An infinite linear chain of S, with a cell of 2.9 bohr and model ions

The chain runs along x with period a = 2.9 bohr, and each cell holds S at (0, 0, 0), given as (x/a, y, z) with y and z in bohr. The atoms are clamped model ions, with Z = 6, r_c = 0.8 for S. They repel as point charges, and attract an electron by −Z[erf(2r/r_c + 2) + erf(2r/r_c − 2)]/2r. Electrons, N = 6 per cell, move in all of three-dimensional space with kinetic energy p²/2 and repulsion 1/r (atomic units). Bound the ground-state energy per cell, e, in the limit of long periodic supercells. Then do the same for a second geometry (linear chain), with N = 6. That chain runs along x with period a = 5.3 bohr, and each cell holds S at (0, 0, 0), given as (x/a, y, z) with y and z in bohr.

Bounds are rounded outwards (lower ones down, upper ones up). Gaps, percentages and bounds on energy differences come from the printed numbers.

From below. Replace the repulsion by erf(r/s)/r with s = 1.2, which is smaller and has a positive Fourier transform. Its energy then lies above its tangent at any reference charge (Onsager). Neutralize each ion by Gaussian clouds ∝ exp(−r²/w²), with the charges 3.3 (w = 1.6) + 2.7 (w = 1.8). The electrons become independent, and a cloud of charge q adds q erf(r/√(w² + s²))/r to its ion's potential, which makes it short-ranged:

r | 0.4 | 0.7 | 1 | 2 | 3
S | 2.1 | 0.048 | −1.5 | −0.52 | −0.082

The constants per cell are −N/(s√π) = −2.821 for the electrons' self-energy, −7.597 for the clouds', and 1.572 from the leftover repulsions Σqq′ erfc(d/√(w² + w′² + s²))/d between sites at distance d. They come from these pairs, at unrounded d:

pair | d | number per cell | energy
S–S | 2.900 | 1 | 1.558
S–S | 5.800 | 1 | 0.014
others | – | – | 2×10⁻⁵

Neumann walls can only lower the levels, so cut space at a centred tube of cross-section 10 × 10. Outside it the potential exceeds −0.0012, and electrons that find no lower level are placed at that floor. Each screened ion's potential is negative from the walls on, so adding its mirror images lowers the potential inside and makes it periodic. Those bands are certified with 1142 cosine and plane waves, where a Schur complement for the others costs 0.0038, and on 36 k-points, where concavity in k costs 0.0027. With both allowances they sum to at least −2.383, and the occupied ones, with all but the farthest waves' part of that complement, are:

band | parity | near k = 0 | sampled range | electrons | energy
1 | even in y, even in z | −0.980 | −0.980 to −0.579 | 2 | −1.633
2 | even in y, odd in z | −0.334 | −0.334 to 0.218 | 1.56 | −0.337
3 | odd in y, even in z | −0.334 | −0.334 to 0.218 | 1.56 | −0.337
4 | even in y, even in z | 0.002 | −0.203 to 0.137 | 0.55 | −0.072
The floor takes the other 0.33 of the 6 electrons, with energy −0.0004. The energies total −2.379. Concavity, the farthest waves and rounding take off another 0.004.

From above. Take Bloch orbitals that vanish on the walls (979 waves, periodic parts frozen around each of 12 k-points). Confining the electric field to the tube can only raise its energy (Thomson), which bounds the electrostatics by an Ewald sum over mirror images, whose cores only repel. The freezing damps exchange at separation r by no more than a factor 1 − (r/19)², and what lies beyond is negative and dropped.

trial state | kinetic | ions and Hartree ≤ | exchange ≤ | e ≤ | time
unpolarized | 4.271 | −11.204 | −2.136 | −9.06 | 2 s

The lower bound depends on the clouds as follows, each with its own s. The sums list the three constants in the order above, and gaps are relative to the trial state's exchange energy.

clouds | s | constants + bands | e ≥ | gap to −9.06, over 2.136 | time
points (w = 0) | 2.1 | −1.612 − 9.672 + 0.632 − 2.573 | −13.23 | 195% | 0.8 s
6 (w = 1.7) | 1.3 | −2.604 − 7.431 + 1.674 − 2.869 | −11.23 | 102% | 0.8 s
3.3 (w = 1.6) + 2.7 (w = 1.8) | 1.2 | −2.821 − 7.597 + 1.572 − 2.383 | −11.23 | 102% | 0.8 s

At fixed clouds, s trades two losses, measured here in the best trial state: the dropped repulsion erfc(r/s)/r, mirror images included, and the energy of the density's fluctuations about its mean.

s | dropped repulsion | fluctuations | constants + bands | e ≥
0.54 | 0.171 | 4.28 | −6.269 − 8.295 + 1.181 − 0.808 | −14.20
0.84 | 0.424 | 2.20 | −4.030 − 8.022 + 1.323 − 1.292 | −12.03
1.2 | 0.886 | 1.20 | −2.821 − 7.597 + 1.572 − 2.383 | −11.23
1.5 | 1.39 | 0.799 | −2.257 − 7.199 + 1.841 − 3.775 | −11.39
1.8 | 1.97 | 0.564 | −1.881 − 6.788 + 2.159 − 5.361 | −11.88

The walls can also be moved in. The spreads are the electrons' uncertified rms y and z.

tube | potential outside ≥ | e ≥ (Neumann) | spread | e ≤ (Dirichlet) | spread
6 × 6 | −0.11 | −11.53 | some at the floor | −8.70 | 1.06, 1.06
8 × 8 | −0.013 | −11.27 | some at the floor | −9.02 | 1.16, 1.16
10 × 10 | −0.0012 | −11.23 | some at the floor | −9.06 | 1.19, 1.19

So −11.23 ≤ e ≤ −9.06, a gap of 0.362 per electron. Per cell it is 102% of the trial exchange energy and 24% of the upper bound's size. Narrowing the tube to 6 × 6 costs 0.30 below and 0.36 above, and there the proved floor outside, which is not sharp, limits the Fermi level. At s = 1.2 the two losses make up 40.8% and 55.3% of the gap, and the band sum's allowances 0.3%, which leaves 3.6% for the rest.

The second chain. With s = 1.6 and the clouds 3.3 (w = 1.7) + 2.7 (w = 1.8), the pair terms include 0.074 from 1 S–S at 5.300. In a tube of 10 × 10, the floor outside is −0.0035 and the bands fill to −0.177:

band | parity | near k = 0 | sampled range | electrons | energy
1 | even in y, even in z | −0.723 | −0.723 to −0.672 | 2 | −1.398
2 | even in y, even in z | −0.058 | −0.306 to −0.058 | 1.2 | −0.309
3 | odd in y, even in z | −0.216 | −0.216 to −0.158 | 1.4 | −0.281
4 | even in y, odd in z | −0.216 | −0.216 to −0.158 | 1.4 | −0.281
The energies total −2.269. Concavity, the farthest waves and rounding take off another 0.003.

trial state | kinetic | ions and Hartree ≤ | exchange ≤ | e ≤ | time
unpolarized | 3.184 | −10.891 | −1.722 | −9.42 | 1 s

clouds | s | constants + bands | e ≥ | gap to −9.42, over 1.722 | time
points (w = 0) | 2.4 | −1.410 − 8.463 + 0.012 − 2.405 | −12.27 | 166% | 1 s
6 (w = 1.7) | 1.6 | −2.116 − 7.033 + 0.064 − 2.135 | −11.22 | 105% | 1 s
3.3 (w = 1.7) + 2.7 (w = 1.8) | 1.6 | −2.116 − 6.906 + 0.074 − 2.272 | −11.22 | 105% | 1 s

s | dropped repulsion | fluctuations | constants + bands | e ≥
0.72 | 0.174 | 3.13 | −4.702 − 7.902 + 0.024 − 0.590 | −13.17
1.1 | 0.404 | 1.65 | −3.077 − 7.518 + 0.038 − 1.060 | −11.62
1.6 | 0.832 | 0.878 | −2.116 − 6.906 + 0.074 − 2.272 | −11.22
2 | 1.24 | 0.589 | −1.693 − 6.394 + 0.125 − 3.441 | −11.41
2.4 | 1.69 | 0.420 | −1.410 − 5.900 + 0.200 − 4.661 | −11.78

tube | potential outside ≥ | e ≥ (Neumann) | spread | e ≤ (Dirichlet) | spread
6 × 6 | −0.15 | −11.56 | 1.28, 1.28 | −8.97 | 1.08, 1.05
8 × 8 | −0.026 | −11.27 | 1.27, 1.27 | −9.35 | 1.17, 1.20
10 × 10 | −0.0035 | −11.22 | 1.25, 1.25 | −9.42 | 1.23, 1.26

So −11.22 ≤ e ≤ −9.42, a gap of 0.300 per electron. Per atom, the second energy minus the first lies between −2.16 and 1.81, though the upper bounds alone differ by −0.36.